Where Temple's bound loses for ¹A₁, ³A₁ and ³B₂ in He₂H₃⁵⁺ (centred square, R = 1.5 bohr)

Two electrons move in the continuum around fixed nuclei: He(2), H(1), H(2) and H(3) go round a square, at a distance R from He(1) at its centre, where R = 1.5. In atomic units Ĥ = h₁ + h₂ + 1/r₁₂, with h = −∇²/2 − 2/r_He(1) − 2/r_He(2) − 1/r_H(1) − 1/r_H(2) − 1/r_H(3). Energies omit the nuclear repulsion, 3·2/1.5 + 4/1.5 + 2·1/2.1213 + 2·2/2.1213 + 1/3 + 2/3 ≈ 10.495. The point group is C2v, with He(1) at (0, 0, −0.21), He(2) at (0, 0, 1.29), H(1) at (0, 1.50, −0.21) and H(2) at (0, 0, −1.71) and the others placed by symmetry. In each of the sectors ¹A₁ (totally symmetric), ³A₁ and ³B₂ (transforming like y), the levels are E₀ ≤ E₁ ≤ …, with each multiplet counted once. How is a trial function's residual spread over kinetic energy, and what does weighting it gain?

Bounds are rounded outwards (lower ones and ρ down, upper ones up), and gaps and percentages come from the printed numbers. Gaps, w and w·m are rounded up, and shares of ‖r‖² down.

Certified lower bounds on the levels of h include −5.421 (1a₁), −4.367 (2a₁), −3.497 (1b₂), −3.094 (3a₁), −2.855 (4a₁) and −2.357 (2b₂). Their sums bound the levels of Ĥ, as the repulsion is positive. Bazley's projection, 1/r₁₂ ≥ (Q r₁₂ Q)⁻¹ with Q spanned by the pairs of 36 orbitals, restores part of it:

sector | some low configurations without repulsion | Bazley's E₀ ≥ | Bazley's E₁ ≥
¹A₁ | (1a₁)² −10.842, 1a₁ 2a₁ −9.788, (2a₁)² −8.734 | −9.858 | −8.850
³A₁ | 1a₁ 2a₁ −9.788, 1a₁ 3a₁ −8.515, 1a₁ 4a₁ −8.276 | −9.167 | −7.961
³B₂ | 1a₁ 1b₂ −8.918, 2a₁ 1b₂ −7.864, 1a₁ 2b₂ −7.778 | −8.310 | −7.327

For a normalized ψ of K symmetrized correlated Gaussians, λ = ⟨Ĥ⟩ is an upper bound and r = (Ĥ − λ)ψ is the residual. If λ < ρ ≤ E₁, then (Ĥ − E₀)(Ĥ − ρ) ≥ 0, which gives Temple's E₀ ≥ λ − ‖r‖²/(ρ − λ). Even with half its kinetic energy, h is certified to stay above −8. So with T the electrons' kinetic energy and any s > 0, Ĥ + c ≥ (T + s)/2 for c = 16 + s/2. Dividing the product by Ĥ + c discounts the residual's short wavelengths, and gives the weighted bound E₀ ≥ λ − μ(ρ + c)/(ρ − λ) for a certified μ ≥ 2⟨r|(T + s)⁻¹|r⟩. Both norms are rounded up far enough to cover the rounding of λ.

Both norms come from m(t) = ⟨r|exp(−tT)|r⟩, in which kinetic energies above about 1/t are damped: ‖r‖² = m(0), and μ must be at least 2∫exp(−st)m(t)dt over t > 0. That integrand is convex, so trapezoids overestimate it, and any μ ≥ Σ w·m will do. The weight w is exp(−st) times the lengths of the intervals beside t, with 2/s for the unbounded one. Each sector's first table has m for several bases, and that sum for the largest, all rounded up. Its second compares some smaller bases' gaps with their error, estimated by the height δ of their λ above the best one.

¹A₁ has ρ = −8.85, s = 2 and c = 17:

t | m, K = 16 | m, K = 64 | m, K = 256 | w | w·m
0 | 3.47 | 1.01 | 0.185 | 5.00×10⁻⁶ | 9.25×10⁻⁷
5×10⁻⁶ | not computed | not computed | 0.0250 | 2.00×10⁻⁵ | 5.00×10⁻⁷
2×10⁻⁵ | not computed | not computed | 0.00955 | 9.50×10⁻⁵ | 9.08×10⁻⁷
0.0001 | not computed | 0.179 | 0.00319 | 0.000480 | 1.54×10⁻⁶
0.0005 | 1.25 | 0.0651 | 0.000997 | 0.00190 | 1.90×10⁻⁶
0.002 | 0.558 | 0.0241 | 0.000326 | 0.00947 | 3.09×10⁻⁶
0.01 | 0.163 | 0.00667 | 9.44×10⁻⁵ | 0.0471 | 4.45×10⁻⁶
0.05 | 0.0378 | 0.00143 | 1.92×10⁻⁵ | 0.172 | 3.31×10⁻⁶
0.2 | 0.00647 | 0.000198 | 2.31×10⁻⁶ | 0.637 | 1.48×10⁻⁶
1 | 0.000403 | 1.19×10⁻⁵ | 9.84×10⁻⁸ | 0.244 | 2.41×10⁻⁸

The sum is at most 1.82×10⁻⁵. With μ = 1.82×10⁻⁵ and λ = −9.791256 the gap is 1.82×10⁻⁵·8.15/0.941256 ≤ 0.000158, against Temple's 0.185/0.941256 ≤ 0.197. So E₀ ∈ [−9.791414, −9.791256].

K | λ | δ | ‖r‖² | μ | Temple gap/δ | weighted gap/δ
2 | −9.484 | 0.307 | 7.95 | 0.419 | 41 | 18
4 | −9.666 | 0.125 | 6.82 | 0.220 | 67 | 18
8 | −9.745 | 0.0463 | 5.36 | 0.0967 | 129 | 19
16 | −9.778 | 0.0133 | 3.47 | 0.0279 | 281 | 18
32 | −9.7884 | 0.00286 | 2.08 | 0.00748 | 775 | 23

³A₁ has ρ = −7.961, s = 5 and c = 18.5:

t | m, K = 16 | m, K = 64 | m, K = 256 | w | w·m
0 | 3.57 | 0.767 | 0.146 | 5.00×10⁻⁶ | 7.30×10⁻⁷
5×10⁻⁶ | not computed | not computed | 0.0101 | 2.00×10⁻⁵ | 2.02×10⁻⁷
2×10⁻⁵ | not computed | not computed | 0.00440 | 9.50×10⁻⁵ | 4.18×10⁻⁷
0.0001 | not computed | 0.0639 | 0.00152 | 0.000480 | 7.30×10⁻⁷
0.0005 | 0.975 | 0.0273 | 0.000486 | 0.00190 | 9.24×10⁻⁷
0.002 | 0.389 | 0.0127 | 0.000196 | 0.00941 | 1.85×10⁻⁶
0.01 | 0.140 | 0.00430 | 6.40×10⁻⁵ | 0.0457 | 2.93×10⁻⁶
0.05 | 0.0272 | 0.000965 | 1.30×10⁻⁵ | 0.148 | 1.93×10⁻⁶
0.2 | 0.00388 | 0.000131 | 1.60×10⁻⁶ | 0.203 | 3.25×10⁻⁷

The sum is at most 1.01×10⁻⁵. With μ = 1.01×10⁻⁵ and λ = −9.1441666 the gap is 1.01×10⁻⁵·10.539/1.1831666 ≤ 0.0000900, against Temple's 0.146/1.1831666 ≤ 0.124. So E₀ ∈ [−9.1442566, −9.1441666].

K | λ | δ | ‖r‖² | μ | Temple gap/δ | weighted gap/δ
4 | −9.037 | 0.107 | 8.21 | 0.161 | 71 | 15
8 | −9.106 | 0.0382 | 5.53 | 0.0558 | 126 | 13
16 | −9.134 | 0.0102 | 3.57 | 0.0186 | 298 | 16
32 | −9.1421 | 0.00207 | 1.80 | 0.00427 | 736 | 18
64 | −9.14389 | 0.000277 | 0.767 | 0.000645 | 2341 | 21

³B₂ has ρ = −7.327, s = 5 and c = 18.5:

t | m, K = 16 | m, K = 64 | m, K = 256 | w | w·m
0 | 1.74 | 0.513 | 0.0978 | 2.00×10⁻⁵ | 1.96×10⁻⁶
2×10⁻⁵ | not computed | not computed | 0.00639 | 0.000100 | 6.39×10⁻⁷
0.0001 | not computed | 0.0890 | 0.00239 | 0.000480 | 1.15×10⁻⁶
0.0005 | 0.563 | 0.0347 | 0.000870 | 0.00190 | 1.66×10⁻⁶
0.002 | 0.272 | 0.0154 | 0.000383 | 0.00941 | 3.61×10⁻⁶
0.01 | 0.102 | 0.00514 | 0.000136 | 0.0457 | 6.22×10⁻⁶
0.05 | 0.0315 | 0.00125 | 3.06×10⁻⁵ | 0.148 | 4.53×10⁻⁶
0.2 | 0.00564 | 0.000195 | 3.69×10⁻⁶ | 0.203 | 7.50×10⁻⁷

The sum is at most 2.06×10⁻⁵. With μ = 2.06×10⁻⁵ and λ = −8.286963 the gap is 2.06×10⁻⁵·11.173/0.959963 ≤ 0.000240, against Temple's 0.0978/0.959963 ≤ 0.102. So E₀ ∈ [−8.287203, −8.286963].

K | λ | δ | ‖r‖² | μ | Temple gap/δ | weighted gap/δ
1 | −7.871 | 0.416 | 4.90 | 0.416 | 22 | 21
2 | −8.082 | 0.205 | 5.02 | 0.202 | 32 | 15
4 | −8.194 | 0.0930 | 4.76 | 0.143 | 59 | 20
8 | −8.255 | 0.0320 | 2.77 | 0.0457 | 93 | 17
32 | −8.2847 | 0.00226 | 1.09 | 0.00438 | 504 | 23

At most 2.72 m(t) of ‖r‖² can lie at kinetic energies T < 1/t, so the rest lies higher. That share is shown for the largest basis, using a lower bound on its ‖r‖². The table also gives the factors by which the error and the two norms fall as K grows, and the enclosure's width relative to the ionization energy (the ion's ground energy, from a separate trial function, less this level's upper bound: −5.415 + 9.791 = 4.376 for ¹A₁, −5.415 + 9.144 = 3.729 for ³A₁, −5.415 + 8.286 = 2.871 for ³B₂).

sector | share of ‖r‖² | K | δ falls by | μ by | ‖r‖² by | width | seconds for the largest basis
¹A₁ | 1 − 2.72·0.00955/0.184 ≥ 85% at T > 50000 | 8 → 32 | 16 | 13 | 2.6 | 0.0036% | 71
³A₁ | 1 − 2.72·0.0101/0.145 ≥ 81% at T > 200000 | 16 → 64 | 37 | 29 | 4.7 | 0.0024% | 66
³B₂ | 1 − 2.72·0.00639/0.0977 ≥ 82% at T > 50000 | 4 → 32 | 41 | 33 | 4.4 | 0.0084% | 68